Bounds from closed walks for the Hubbard model on a chain with hexagons and five sites per cell at n = 1

Spin-½ electrons move on an infinite one-dimensional lattice with sites A, B, C, D and E in each cell. Each cell's bonds, with the far end's cell offset in brackets, are of four types:
  α: A–C, B–D
  β: A–E, D–E
  γ: B–B(1), C–C(1)
  δ: D–A(1)
Coordination numbers are 3 for A, B, C and D, and 2 for E.

  H = −Σ_bonds t T_ij + Σ_sites U d_i,

with T_ij = Σ_σ (c†_iσ c_jσ + h.c.), n_i = n_i↑ + n_i↓ and d_i = n_i↑ n_i↓. Here t = 1 and U = 10. There is n = 1 electron per site, and e is the ground-state energy per site. What do closed walks prove about e and ⟨d⟩?

Bounds are rounded outwards (lower ones down, upper ones up). Gaps come from the printed bounds, as does the percentage after “at least”, which is rounded down.

The Langer–Mattis bound. The lattice is bipartite, so averaging over particle–hole conjugation makes every ⟨n_iσ⟩ = ½. Then b_iσ = (2n_i,−σ − 1)c_iσ has {b, b†} = 1 and ⟨{c, b†}⟩ = 0, so c and b obey Pauli's principle as two orbitals would. Since d = (c†b + b†c)/4 + n_σ/2, H is quadratic in them apart from U/4 per site, and a level ε of the hopping matrix gives the block [[ε, 1.25], [1.25, 0]] for each spin. Filling the negative levels gives
  e ≥ 2.5 − avg √(ε² + 6.25),
where avg is the mean over that matrix's spectrum. The Fermi sea in a staggered magnetic field ±Δ has ⟨d_i⟩ = ¼ − m_i², m_i being its staggered shift of ⟨n_i↑⟩. With |U|m² ≥ 2Δm − Δ²/|U|,
  e ≤ 2.5 + Δ²/10 − avg √(ε² + Δ²).

At wave number k the levels solve ε⁵ + (4 cos k)ε⁴ − (3 − 2 cos 2k)ε³ − (14 cos k)ε² + (1 − 2 cos 2k)ε + 10 cos k + 2 cos 3k = 0. Let w count the walks of j steps to each site. Then Σw², averaged over the start, is M_2j = avg ε^2j.
  From A (and likewise D), by j:
    1: 1 on D(−1), C, E. Σw² = 3.
    2: 3 on A; 1 on B(−1), C(−1), E(−1), D, C(1). Σw² = 14.
    3: 5 on D(−1), C; 4 on E; 2 on A(−1), B, A(1); 1 on B(−2), C(−2), C(2). Σw² = 81.
    4: 14 on A; 8 on B(−1), C(−1), D, C(1); 7 on E(−1); 3 on D(−2); 2 on B(1), E(1); 1 on B(−3), C(−3), A(−2), A(2), C(3). Σw² = 523.
    5: 30 on C; 29 on D(−1); 22 on E; 18 on A(−1), B, A(1); 12 on B(−2); 10 on C(−2), C(2); 5 on D(1); 4 on E(−2); 2 on D(−3), B(2); 1 on B(−4), C(−4), A(−3), E(2), A(3), C(4). Σw² = 3596.
  From B (and likewise C), by j:
    1: 1 on B(−1), D, B(1). Σw² = 3.
    2: 3 on B; 1 on B(−2), D(−1), E, A(1), D(1), B(2). Σw² = 15.
    3: 5 on B(−1), D, B(1); 2 on A, E(1); 1 on B(−3), D(−2), E(−1), C(1), A(2), D(2), B(3). Σw² = 90.
    4: 15 on B; 8 on D(−1), A(1), D(1); 7 on B(−2), E, B(2); 3 on C; 2 on A(−1), C(2), E(2); 1 on B(−4), D(−3), E(−2), A(3), D(3), B(4). Σw² = 591.
    5: 30 on B(−1), D, B(1); 18 on A; 16 on E(1); 13 on C(1); 12 on A(2); 10 on D(−2), E(−1), D(2); 9 on B(−3), B(3); 5 on C(−1); 3 on C(3); 2 on A(−2), E(3); 1 on B(−5), D(−4), E(−3), A(4), D(4), B(5). Σw² = 4103.
  From E, by j:
    1: 1 on A, D. Σw² = 2.
    2: 2 on E; 1 on D(−1), B, C, A(1). Σw² = 8.
    3: 4 on A, D; 2 on B(−1), C(1); 1 on C(−1), E(−1), B(1), E(1). Σw² = 44.
    4: 8 on E; 7 on D(−1), B, C, A(1); 2 on B(−2), A(−1), D(1), C(2); 1 on C(−2), B(2). Σw² = 278.
    5: 22 on A, D; 16 on B(−1), C(1); 10 on C(−1), B(1); 9 on E(−1), E(1); 4 on D(−2), A(2); 2 on B(−3), C(3); 1 on C(−3), A(−2), D(2), B(3). Σw² = 1886.
    6: 48 on B, C; 47 on D(−1), A(1); 44 on E; 23 on A(−1), D(1); 22 on B(−2), C(2); 12 on C(−2), B(2); 5 on E(−2), E(2); 3 on D(−3), A(3); 2 on B(−4), C(4); 1 on C(−4), A(−3), D(3), B(4). Σw² = 13356.
Carried on to j = 6, this gives M_2 = (2 × 3 + 2 × 3 + 2)/5 = 2.8, M_4 = (2 × 14 + 2 × 15 + 8)/5 = 13.2, M_6 = (2 × 81 + 2 × 90 + 44)/5 = 77.2, M_8 = (2 × 523 + 2 × 591 + 278)/5 = 501.2, M_10 = 3456.8 and M_12 = 24790.8.

In x = ε², the square root has negative even derivatives and positive odd ones. So Gauss's quadrature overestimates its mean, and Radau's, with an extra node at x = 0, underestimates it.
  One Gauss node, at M_2: e ≥ 2.5 − √(2.8 + 6.25) ≥ −0.5084.
  One Radau node, at M_4/M_2 = 33/7 with weight M_2²/M_4 = 98/165, and Δ = 4.7: 2.5 + 2.209 − (67/165) × 4.7 − (98/165)√(33/7 + 22.09) gives e ≤ −0.2744.
More nodes are zeros of the orthogonal polynomials P_(j+1) = εP_j − a_j P_(j−1), with a_j = 2.8, 67/35, 1310/469, 14574/8777, 511411/181828, ≈1.4958. Numbers marked ≈ are rounded from exact fractions, which the later steps use. Each sum is of weight × square root, and its bound is certified from unrounded values.
  Gauss, to M_6: 67x² − 503x + 524 = 0 at 1.24981 and 6.25765; 0.69045 × 2.73858 + 0.30955 × 3.53662 ≈ 2.98561, so e ≥ −0.4857.
  Radau, to M_8, Δ = 4.7: 131x² − 1201x + 2050 = 0 at 2.26796 and 6.89998; 0.20312 × 4.70000 + 0.58256 × 4.93538 + 0.21432 × 5.38423 ≈ 4.98377, so e ≤ −0.2747.
  Gauss, to M_10: 1388x³ − 16629x² + 51029x − 30532 = 0 at 0.78682, 3.76167 and 7.43206; 0.49647 × 2.65270 + 0.36315 × 3.16412 + 0.14038 × 3.69893 ≈ 2.98529, so e ≥ −0.4853.
  Radau, to M_12, Δ = 4.7: 15266x³ − 205730x² + 770595x − 693149 = 0 at 1.31778, 4.49746 and 7.66111; 0.10472 × 4.70000 + 0.49596 × 4.83816 + 0.28853 × 5.15630 + 0.11079 × 5.45446 ≈ 4.98376, so e ≤ −0.2747.
Walks of 16, 24 or 32 steps give −0.4853 ≤ e ≤ −0.2747, in <0.1 s. By Radau's rule the lower formula is at most −0.4852.

Anderson's bound instead spreads one cell of H − μN over equivalent terms of an operator h on the sites B0 B1 D1 E1 A2 B2 (I) and A0 B0 D0 E0 A1 E1 (II), numbered from 1, and takes its lowest level over all particle numbers. Sites are named by position, so B1 is site B of cell 1. The best weights, at μ = 5, round to
  h on I = −1.61 T_23 − 0.69 T_34 − 2(T_12 + T_26)/2 − 0.55 T_35 + 11.87 d_3 − 0.14 d_5 + 1.74(d_1 + d_6)/2 + 17.93 d_2 + 1.59 d_4 − 5.94 n_3 + 0.07 n_5 − 0.87(n_1 + n_6)/2 − 8.96 n_2 − 0.79 n_4.
  h on II = −0.39 T_23 − 0.4 T_14 − 0.87 T_34 − 0.04 T_56 − 0.45 T_35 + 7.42 d_3 + 0.85 d_5 + 0.33 d_2 + 8.43 d_4 − 0.02 d_6 − 3.71 n_3 − 0.42 n_5 − 0.17 n_2 − 4.22 n_4 + 0.01 n_6.
With 0, 1, 2, … electrons the lowest levels are about 0.00, −9.85, −15.95, −16.82, −17.59, −17.922, −17.921, −17.921, −17.59, −16.82, −15.94, −9.85, 0.01 on I; 0.00, −4.92, −8.44, −8.89, −9.08, −9.145, −9.144, −9.145, −9.08, −8.90, −8.44, −4.92, −0.01 on II. The proved minima give e ≥ [−17.9216 − 9.1450 + 5 × 5]/5 ≥ −0.4134. A separate certificate, not shown, has less rounded coefficients, and its own minima over all particle numbers give −0.4129.
Below, U varies, and the best bounds' gap is relative to |upper bound|.
U | Langer–Mattis | cluster | upper bound | gap
2.5 | −1.0434 | −1.1272 | −0.8943 | 17%
5 | −0.7696 | −0.7707 | −0.5225 | 47%
10 | −0.4853 | −0.4129 | −0.2747 | 50%
20 | −0.2682 | −0.2002 | −0.1392 | 44%
40 | −0.1384 | −0.0975 | −0.0698 | 40%
The cluster is better at U = 10, 20 and 40. At large U the two formulas tend to −5.6/|U| and −2.8/|U|.

At U = 10, a matrix-product state of bond dimension 100 improves the upper bound to −0.3360, so at least 29% of the gap between the two 32-step bounds lies on the upper side. Thus −0.4129 ≤ e ≤ −0.3360. The lower bound comes from the separate certificate for the cluster. Since e is concave in U with slope ⟨d⟩, the chord to U = 20 gives ⟨d⟩ ≥ (−0.2002 + 0.3360)/10 ≥ 0.013, and that to U = 5 gives ⟨d⟩ ≤ (−0.3360 + 0.7696)/5 ≤ 0.087. Uncertified, the lower formula's slope is 0.038, and the best trial state has 0.031.